H beside a point charge of −0.25 at a separation of 1.5: a two-sided bound from Temple's inequality, and the terms that raise the lower bound

An electron moves around two fixed point charges on the z axis: A, of charge 1, at z = −0.75, and B, of charge −0.25, at z = 0.75. Its distances are a from A and b from B. E is the ground-state energy. In atomic units, without the constant Coulomb energy between A and B,
  H = −∇²/2 + V, with V = 1/(4b) − 1/a.
The task is to bound E from both sides, without a basis set. Proved bounds are rounded outwards at each step, starting from unrounded values. The window and the final percentages come from the printed energies, and a number after “at most” is rounded up.

Use the prolate spheroidal coordinates λ = 2(a + b)/3 and μ = 2(a − b)/3, and let p = λ² − μ², so that λ ≥ 1, −1 ≤ μ ≤ 1 and V = 5μ/(3p) − λ/p. The lowest state is unique and has no nodes, so it is a function of λ and μ. With Δ = ∇²,
  |∇λ|² = 16(λ² − 1)/(9p), |∇μ|² = 16(1 − μ²)/(9p), ∇λ·∇μ = 0, Δλ = 32λ/(9p), Δμ = −32μ/(9p).

Let E₁ be the next level among states of this form, or the start of their continuum if there is none. On these states (H − E)(H − E₁) ≥ 0, as no level lies between. For a trial state with mean ⟨H⟩ < E₁ and variance σ² = ⟨H²⟩ − ⟨H⟩², that gives
  ⟨H⟩ − σ²/(E₁ − ⟨H⟩) ≤ E ≤ ⟨H⟩ (Temple's inequality).
E₁ may be replaced by a proved lower bound that is still above ⟨H⟩, but not by a variational estimate, which is too high. So first bound E₁ from below.

Leaving out the nonnegative term 1/(4b) can only lower each level. What is left is K = −∇²/2 − 1/a. This is hydrogen-like, with levels −1/(2n²), and among all states with this angular momentum about the axis there is one with n = 1 below those with n = 2. This proves E₁ ≥ −0.125.

So use E₁ ≥ −0.125. Now take ψ = P exp(−S). For any function g,
  H(g exp(−S)) = (Wg + ∇S·∇g − Δg/2) exp(−S), with W = V + ΔS/2 − |∇S|²/2.
The variance is the mean square of Hψ/ψ − ⟨H⟩, the deviation of the local energy. Each round shows how much of it lies in a few regions, but chooses its term by scanning a fixed list of 19 terms for P and 3 for S. A constant in a denominator is tried at two values, and the better is used. Terms are ranked by the lower bound that they give. The best term, one of the next four, the one with the lowest ⟨H⟩ and a few drawn at random are shortlisted and optimized more thoroughly, and the best of them is kept. A large variational calculation, which is no part of the proof, is done first to set the regions and the constants, to measure gains and to judge when to stop.
The tables below are only computed. Those of the shortlists use unrounded values, and leave out near-ties with the best. For each state that is kept, P is optimized again after S is rounded, and ⟨H⟩ and σ² are enclosed by quadrature with rigorous error bounds.

Start with S = 0.67λ + 0.85μ and P = 1. The local energy is
  W = −4489(λ² − 1)/(11250p) − 289(1 − μ²)/(450p) + 43λ/(225p) + 7μ/(45p),
so its mean and variance follow from those of its terms, which are shown rounded:
  term | mean | covariances with the terms so far
  (λ² − 1)/p | 0.8217 | 0.04005
  (1 − μ²)/p | 0.1783 | −0.04005, 0.04005
  λ/p | 0.5505 | −0.04630, 0.04630, 0.1615
  μ/p | −0.1516 | 0.01399, −0.01399, −0.1134, 0.1263
Then ⟨H⟩ ≈ −0.360760 and σ² ≤ 0.00134. Temple's correction is at most 0.00134/0.235 ≤ 0.00571, which proves −0.36648 ≤ E ≤ −0.36076.

Round 1. Of five regions, which may overlap, those with the most variance are:
  region | probability | share of σ² | mean deviation there
  a < 0.5 | 7% | 20% | −0.007
  b < 1 | 5% | 58% | 0.03
  μ > 0.3 | 8% | 55% | 0.046
With S = αλ + βμ, some shortlisted terms for P have these values of ∇S·∇g − Δg/2:
  g = λ: (16α(λ² − 1) − 16λ)/(9p)
  g = λμ⁴: (48λ(3μ⁴ − 2μ²) + 64βλ(μ³ − μ⁵) + 16αμ⁴(λ² − 1))/(9p)
  g = μ: (16β(1 − μ²) + 16μ)/(9p)
  g = μ²: (−16 + 32βμ + 48μ² − 32βμ³)/(9p)
With all the parameters optimized again for each shortlisted term:
  term | its coefficient | ⟨H⟩ | σ² | lower bound
  λ in P | no gain (meaning under about 1% of what is left to gain)
  λμ⁴ in P | −0.014 | −0.360873 | 8.37×10⁻⁴ | −0.36442
  μ in P | −0.33 | −0.360885 | 1.29×10⁻⁴ | −0.36143
  μ² in P | −0.046 | −0.360888 | 2.34×10⁻⁴ | −0.36188
Keep μ in P, although μ² in P gives a lower ⟨H⟩. Rounded, S = 0.686λ + 0.556μ and P = 1 − 0.33μ.
Then ⟨H⟩ ≈ −0.3608780 and σ² ≤ 1.33×10⁻⁴. Temple's correction is at most 1.33×10⁻⁴/0.235 ≤ 5.66×10⁻⁴, which proves −0.361445 ≤ E ≤ −0.360878.

Round 2. Of five regions, which may overlap, those with the most variance are:
  region | probability | share of σ² | mean deviation there
  a < 0.5 | 7% | 16% | 0.004
  λ > 4.59 | 7% | 28% | −0.023
  μ < −0.95 | 7% | 13% | −0.001
With S = αλ + βμ, some shortlisted terms for P have these values of ∇S·∇g − Δg/2:
  g = 1/(5 + λ − μ): (16(λ + μ)/(5 + λ − μ)² + 16α(1 − λ²)/(5 + λ − μ)² + 16β(1 − μ²)/(5 + λ − μ)² + 16(μ² − λ²)/(5 + λ − μ)³)/(9p)
  g = 1/λ²: (48/λ⁴ + 32α/λ³ − 16/λ² − 32α/λ)/(9p)
  g = 1/(1 + λ): (16α(1 − λ²)/(1 + λ)² + 16λ/(1 + λ)² + 16(1 − λ²)/(1 + λ)³)/(9p)
  g = λ²: (16 − 32αλ − 48λ² + 32αλ³)/(9p)
With all the parameters optimized again for each shortlisted term:
  term | its coefficient | ⟨H⟩ | σ² | lower bound
  μ² in S | −0.0095 | −0.3608899 | 1.23×10⁻⁴ | −0.361410
  1/(5 + λ − μ) in P | 0.48 | −0.3609254 | 1.13×10⁻⁴ | −0.361403
  1/λ² in P | 0.014 | −0.3610271 | 4.56×10⁻⁵ | −0.361220
  1/(1 + λ) in P | 0.16 | −0.3610670 | 2.90×10⁻⁵ | −0.361190
  λ² in P | 0.0078 | −0.3610511 | 3.10×10⁻⁵ | −0.361182
  λμ⁴ in P | no gain
Keep λ² in P, although 1/(1 + λ) in P gives a lower ⟨H⟩. Rounded, S = 0.704λ + 0.556μ and P = 1 − 0.33μ + 0.0078λ².
Then ⟨H⟩ ≈ −0.3610482 and σ² ≤ 3.20×10⁻⁵. Temple's correction is at most 3.20×10⁻⁵/0.236 ≤ 1.36×10⁻⁴, which proves −0.361185 ≤ E ≤ −0.361048.

Round 3. Of five regions, which may overlap, those with the most variance are:
  region | probability | share of σ² | mean deviation there
  b < 1 | 5% | 12% | −0.0018
  λ > 4.59 | 8% | 35% | 0.008
  μ > 0.3 | 8% | 39% | 0.007
With S = αλ + βμ, some shortlisted terms for P have these values of ∇S·∇g − Δg/2:
  g = λμ²: (16λ(2μ² − 1) + 32βλ(μ − μ³) + 16αμ²(λ² − 1))/(9p)
  g = μ/λ: (16μ/λ³ + 16αμ/λ² + 16β/λ + 16μ/λ − 16αμ − 16βμ²/λ)/(9p)
  g = λ³: (48λ − 48αλ² − 96λ³ + 48αλ⁴)/(9p)
  g = μ³: (48(2μ³ − μ) + 48β(μ² − μ⁴))/(9p)
  g = 1/λ: (16/λ³ + 16α/λ² − 16α)/(9p)
With all the parameters optimized again for each shortlisted term:
  term | its coefficient | ⟨H⟩ | σ² | lower bound
  λμ² in P | no gain
  μ/λ in P | −0.0050 | −0.3610539 | 2.90×10⁻⁵ | −0.361177
  λ³ in P | −0.00053 | −0.3610619 | 2.51×10⁻⁵ | −0.361168
  μ³ in P | −0.0028 | −0.3610499 | 2.74×10⁻⁵ | −0.361166
  1/λ in P | 0.019 | −0.3610938 | 1.14×10⁻⁵ | −0.361142
Keep 1/λ in P. Rounded, S = 0.688λ + 0.553μ and P = 1 − 0.341μ + 0.0046λ² + 0.018/λ.
Then ⟨H⟩ ≈ −0.36109338 and σ² ≤ 1.16×10⁻⁵. Temple's correction is at most 1.16×10⁻⁵/0.236 ≤ 4.92×10⁻⁵, which proves −0.3611426 ≤ E ≤ −0.3610933.

Round 4. Of five regions, which may overlap, those with the most variance are:
  region | probability | share of σ² | mean deviation there
  b < 1 | 5% | 31% | −0.0044
  λ > 4.59 | 8% | 28% | 0.0028
  μ > 0.3 | 8% | 48% | 0.0008
With S = αλ + βμ, some shortlisted terms for P have these values of ∇S·∇g − Δg/2:
  g = μ⁵: (80(3μ⁵ − 2μ³) + 80β(μ⁴ − μ⁶))/(9p)
With all the parameters optimized again for each shortlisted term:
  term | its coefficient | ⟨H⟩ | σ² | lower bound
  λ³ in P | −0.00026 | −0.36109439 | 1.05×10⁻⁵ | −0.3611390
  μ³ in P | −0.0031 | −0.36109504 | 6.59×10⁻⁶ | −0.3611229
  μ/λ in P | −0.0064 | −0.36109677 | 8.52×10⁻⁶ | −0.3611328
  μ² in P | −0.0066 | −0.36109487 | 1.10×10⁻⁵ | −0.3611413
  μ⁵ in P | −0.0017 | −0.36109499 | 7.46×10⁻⁶ | −0.3611266
Keep μ³ in P, although μ/λ in P gives a lower ⟨H⟩. Rounded, S = 0.687λ + 0.549μ and P = 1 − 0.342μ + 0.0044λ² + 0.019/λ − 0.003μ³.
Then ⟨H⟩ ≈ −0.36109454 and σ² ≤ 6.72×10⁻⁶. Temple's correction is at most 6.72×10⁻⁶/0.236 ≤ 2.85×10⁻⁵, which proves −0.3611231 ≤ E ≤ −0.3610945.

Round 5. Of five regions, which may overlap, those with the most variance are:
  region | probability | share of σ² | mean deviation there
  b < 1 | 5% | 14% | −0.0009
  λ > 4.59 | 8% | 44% | 0.0025
  μ > 0.3 | 8% | 47% | 0.0020
With S = αλ + βμ, some shortlisted terms for P have these values of ∇S·∇g − Δg/2:
  g = 1/(2 + λ − μ): (16(λ + μ)/(2 + λ − μ)² + 16α(1 − λ²)/(2 + λ − μ)² + 16β(1 − μ²)/(2 + λ − μ)² + 16(μ² − λ²)/(2 + λ − μ)³)/(9p)
  g = μ⁴: (32(5μ⁴ − 3μ²) + 64β(μ³ − μ⁵))/(9p)
With all the parameters optimized again for each shortlisted term:
  term | its coefficient | ⟨H⟩ | σ² | lower bound
  μ⁵ in P | no gain
  μ² in P | −0.047 | −0.36110180 | 3.34×10⁻⁶ | −0.3611159
  λ³ in P | −0.00021 | −0.36109534 | 6.03×10⁻⁶ | −0.3611209
  1/(2 + λ − μ) in P | −0.029 | −0.36109500 | 6.02×10⁻⁶ | −0.3611205
  μ⁴ in P | −0.00055 | −0.36109539 | 6.41×10⁻⁶ | −0.3611225
Keep μ² in P. Rounded, S = 0.687λ + 0.74μ and P = 1 − 0.148μ + 0.0041λ² + 0.0175/λ − 0.00747μ³ − 0.0477μ².
Then ⟨H⟩ ≈ −0.36110246 and σ² ≤ 3.25×10⁻⁶. Temple's correction is at most 3.25×10⁻⁶/0.236 ≤ 1.38×10⁻⁵, which proves −0.3611163 ≤ E ≤ −0.3611024.

Round 6. Of five regions, which may overlap, those with the most variance are:
  region | probability | share of σ² | mean deviation there
  b < 1 | 5% | 19% | −0.0016
  λ > 4.59 | 8% | 46% | 0.0028
  μ > 0.3 | 7% | 34% | −0.0002
With all the parameters optimized again for each shortlisted term:
  term | its coefficient | ⟨H⟩ | σ² | lower bound
  λμ² in P | no gain
  1/(1 + λ) in P | 0.11 | −0.36110574 | 1.90×10⁻⁶ | −0.3611138
  μ⁴ in P | −0.0023 | −0.36110323 | 2.19×10⁻⁶ | −0.3611125
  λμ⁴ in P | −0.00078 | −0.36110203 | 2.95×10⁻⁶ | −0.3611145
  1/λ² in P | −0.014 | −0.36110583 | 1.71×10⁻⁶ | −0.3611131
  1/(2 + λ − μ) in P | −0.014 | −0.36110139 | 3.33×10⁻⁶ | −0.3611155
  λ in P | 0.0060 | −0.36110195 | 3.24×10⁻⁶ | −0.3611157
Keep μ⁴ in P, although 1/λ² in P gives a lower ⟨H⟩. Rounded, S = 0.687λ + 0.84μ and P = 1 − 0.045μ + 0.004λ² + 0.0167/λ − 0.0135μ³ − 0.056μ² − 0.0022μ⁴.
Then ⟨H⟩ ≈ −0.36110256 and σ² ≤ 2.38×10⁻⁶. Temple's correction is at most 2.38×10⁻⁶/0.236 ≤ 1.01×10⁻⁵, which proves −0.3611127 ≤ E ≤ −0.3611025.
Only six rounds were planned, so stop here.

The window is 1.0×10⁻⁵ wide, at most 2.9×10⁻⁵ of the binding energy below the continuum at 0. The large variational calculation gives E ≈ −0.3611077 and E₁ ≤ −0.077 (computed). So 49% of the window lies below E, and a better bound on E₁ could cut Temple's correction by at most 17%.